Kambe's coupling scheme for a Heisenberg magnet on a graph of seven sites and 14 bonds

Site i has spin sᵢ and spin vector Sᵢ (ħ = 1). Find the lowest eigenvalue E₀, and the fields h at which the magnetization jumps when −hΣᵢ Sᵢᶻ is added, for
  (a) H = 2S₁·S₂ + 2S₁·S₃ + S₁·S₆ + S₁·S₇ + S₂·S₆ + S₂·S₇ + S₃·S₆ + S₃·S₇ + 2S₄·S₅ + S₄·S₆ + S₄·S₇ + S₅·S₆ + S₅·S₇ + S₆·S₇, with all spins 1
  (b) H = −2S₁·S₂ − 2S₁·S₃ + S₁·S₆ + S₁·S₇ + S₂·S₆ + S₂·S₇ + S₃·S₆ + S₃·S₇ + S₄·S₅ + S₄·S₆ + S₄·S₇ + S₅·S₆ + S₅·S₇ + 2S₆·S₇, with spin 1/2 on sites 1, 4, 5, 6 and 7; 1 on sites 2 and 3
  (c) H = 3S₁·S₂ + 3S₁·S₃ + 3S₁·S₆ + 3S₁·S₇ + 3S₂·S₆ + 3S₂·S₇ + 3S₃·S₆ + 3S₃·S₇ + 5S₄·S₅ + 3S₄·S₆ + 3S₄·S₇ + 3S₅·S₆ + 3S₅·S₇ + S₆·S₇, with all spins 1/2
  (d) H = −2S₁·S₂ − 2S₁·S₃ + S₁·S₆ + S₁·S₇ + S₂·S₆ + S₂·S₇ + S₃·S₆ + S₃·S₇ + 6S₄·S₅ + S₄·S₆ + S₄·S₇ + S₅·S₆ + S₅·S₇ + 4S₆·S₇, with all spins 1/2

(a) Let A = S₂ + S₃, B = S₁ + A, C = S₄ + S₅, D = B + C, F = S₆ + S₇, S = D + F. Then
  H = 2S₁·A + 2S₄·S₅ + S₆·S₇ + D·F = −A² + B² + C² − (1/2)D² + (1/2)S² − 8.
These squares commute, a group of spin p has the square p(p + 1), and only the triangle rule ties their spins. For each spin of each group, keep the least sum of the terms within it, with the spins of its two parts that reach it:
  For A, spin 0 gives 0; 1 gives −2; 2 gives −6
  For B, spin 0 from (1, 1) gives −2; 1 from (1, 2) gives −6 + 2 = −4; 2 from (1, 2) gives −6 + 6 = 0; 3 from (1, 2) gives −6 + 12 = 6
  For C, spin 0 gives 0; 1 gives 2; 2 gives 6
  For D, spin 0 from (0, 0) gives −2; 1 from (1, 0) gives −4 − 1 = −5; 2 from (1, 1) gives −4 + 2 − 3 = −5; 3 from (1, 2) gives −4 + 6 − 6 = −4; 4 from (2, 2) gives 6 − 10 = −4; 5 from (3, 2) gives 6 + 6 − 15 = −3
  For F, spin 0 gives 0; 1 gives 0; 2 gives 0
  For S, spin 0 from (1, 1) gives −5; 1 from (1, 0) gives −5 + 1 = −4; 2 from (1, 1) gives −5 + 3 = −2; 3 from (1, 2) gives −5 + 6 = 1; 4 from (2, 2) gives −5 + 10 = 5; 5 from (3, 2) gives −4 + 15 = 11; 6 from (4, 2) gives −4 + 21 = 17; 7 from (5, 2) gives −3 + 28 = 25

So E₀ = −5 − 8 = −13, at total spin 0. Minimizing each square separately would give −29, 123% too low. The slopes of the lower convex hull of the last line are the fields: the magnetization jumps to 1 at h = 1, to 2 at h = 2, to 3 at h = 3, to 4 at h = 4, to 6 at h = 6 and to 7 at h = 8.

(b) With the same groups,
  H = −2S₁·A + S₄·S₅ + 2S₆·S₇ + D·F = A² − B² + (1/2)C² − (1/2)D² + (1/2)F² + (1/2)S² − 3/2.
The least partial sums are
  For A, spin 0 gives 0; 1 gives 2; 2 gives 6
  For B, spin 1/2 from (1/2, 0) gives −3/4; 3/2 from (1/2, 1) gives 2 − 15/4 = −7/4; 5/2 from (1/2, 2) gives 6 − 35/4 = −11/4
  For C, spin 0 gives 0; 1 gives 1
  For D, spin 1/2 from (1/2, 0) gives −3/4 − 3/8 = −9/8; 3/2 from (3/2, 0) gives −7/4 − 15/8 = −29/8; 5/2 from (5/2, 0) gives −11/4 − 35/8 = −57/8; 7/2 from (5/2, 1) gives −11/4 + 1 − 63/8 = −77/8
  For F, spin 0 gives 0; 1 gives 1
  For S, spin 1/2 from (3/2, 1) gives −29/8 + 1 + 3/8 = −9/4; 3/2 from (5/2, 1) gives −57/8 + 1 + 15/8 = −17/4; 5/2 from (7/2, 1) gives −77/8 + 1 + 35/8 = −17/4; 7/2 from (7/2, 0) gives −77/8 + 63/8 = −7/4; 9/2 from (7/2, 1) gives −77/8 + 1 + 99/8 = 15/4

So E₀ = −17/4 − 3/2 = −23/4, at total spin 3/2 or 5/2. Minimizing each square separately would give −71/4, 209% too low. The magnetization jumps to 7/2 at h = 5/2 and to 9/2 at h = 11/2.

(c) With the same groups,
  H = 3S₁·A + 5S₄·S₅ + S₆·S₇ + 3D·F = −(3/2)A² + (3/2)B² + (5/2)C² − (3/2)D² − F² + (3/2)S² − 45/8.
The least partial sums are
  For A, spin 0 gives 0; 1 gives −3
  For B, spin 1/2 from (1/2, 1) gives −3 + 9/8 = −15/8; 3/2 from (1/2, 1) gives −3 + 45/8 = 21/8
  For C, spin 0 gives 0; 1 gives 5
  For D, spin 1/2 from (1/2, 0) gives −15/8 − 9/8 = −3; 3/2 from (3/2, 0) gives 21/8 − 45/8 = −3; 5/2 from (3/2, 1) gives 21/8 + 5 − 105/8 = −11/2
  For F, spin 0 gives 0; 1 gives −2
  For S, spin 1/2 from (1/2, 1) gives −3 − 2 + 9/8 = −31/8; 3/2 from (5/2, 1) gives −11/2 − 2 + 45/8 = −15/8; 5/2 from (5/2, 1) gives −11/2 − 2 + 105/8 = 45/8; 7/2 from (5/2, 1) gives −11/2 − 2 + 189/8 = 129/8

So E₀ = −31/8 − 45/8 = −19/2, at total spin 1/2. Minimizing each square separately would give −43/2, 126% too low. The magnetization jumps to 3/2 at h = 2, to 5/2 at h = 15/2 and to 7/2 at h = 21/2.

(d) With the same groups,
  H = −2S₁·A + 6S₄·S₅ + 4S₆·S₇ + D·F = A² − B² + 3C² − (1/2)D² + (3/2)F² + (1/2)S² − 27/4.
The least partial sums are
  For A, spin 0 gives 0; 1 gives 2
  For B, spin 1/2 from (1/2, 0) gives −3/4; 3/2 from (1/2, 1) gives 2 − 15/4 = −7/4
  For C, spin 0 gives 0; 1 gives 6
  For D, spin 1/2 from (1/2, 0) gives −3/4 − 3/8 = −9/8; 3/2 from (3/2, 0) gives −7/4 − 15/8 = −29/8; 5/2 from (3/2, 1) gives −7/4 + 6 − 35/8 = −1/8
  For F, spin 0 gives 0; 1 gives 3
  For S, spin 1/2 from (1/2, 0) gives −9/8 + 3/8 = −3/4; 3/2 from (3/2, 0) gives −29/8 + 15/8 = −7/4; 5/2 from (3/2, 1) gives −29/8 + 3 + 35/8 = 15/4; 7/2 from (5/2, 1) gives −1/8 + 3 + 63/8 = 43/4

So E₀ = −7/4 − 27/4 = −17/2, at total spin 3/2. Minimizing each square separately would give −29/2, 71% too low. The magnetization jumps to 5/2 at h = 11/2 and to 7/2 at h = 7.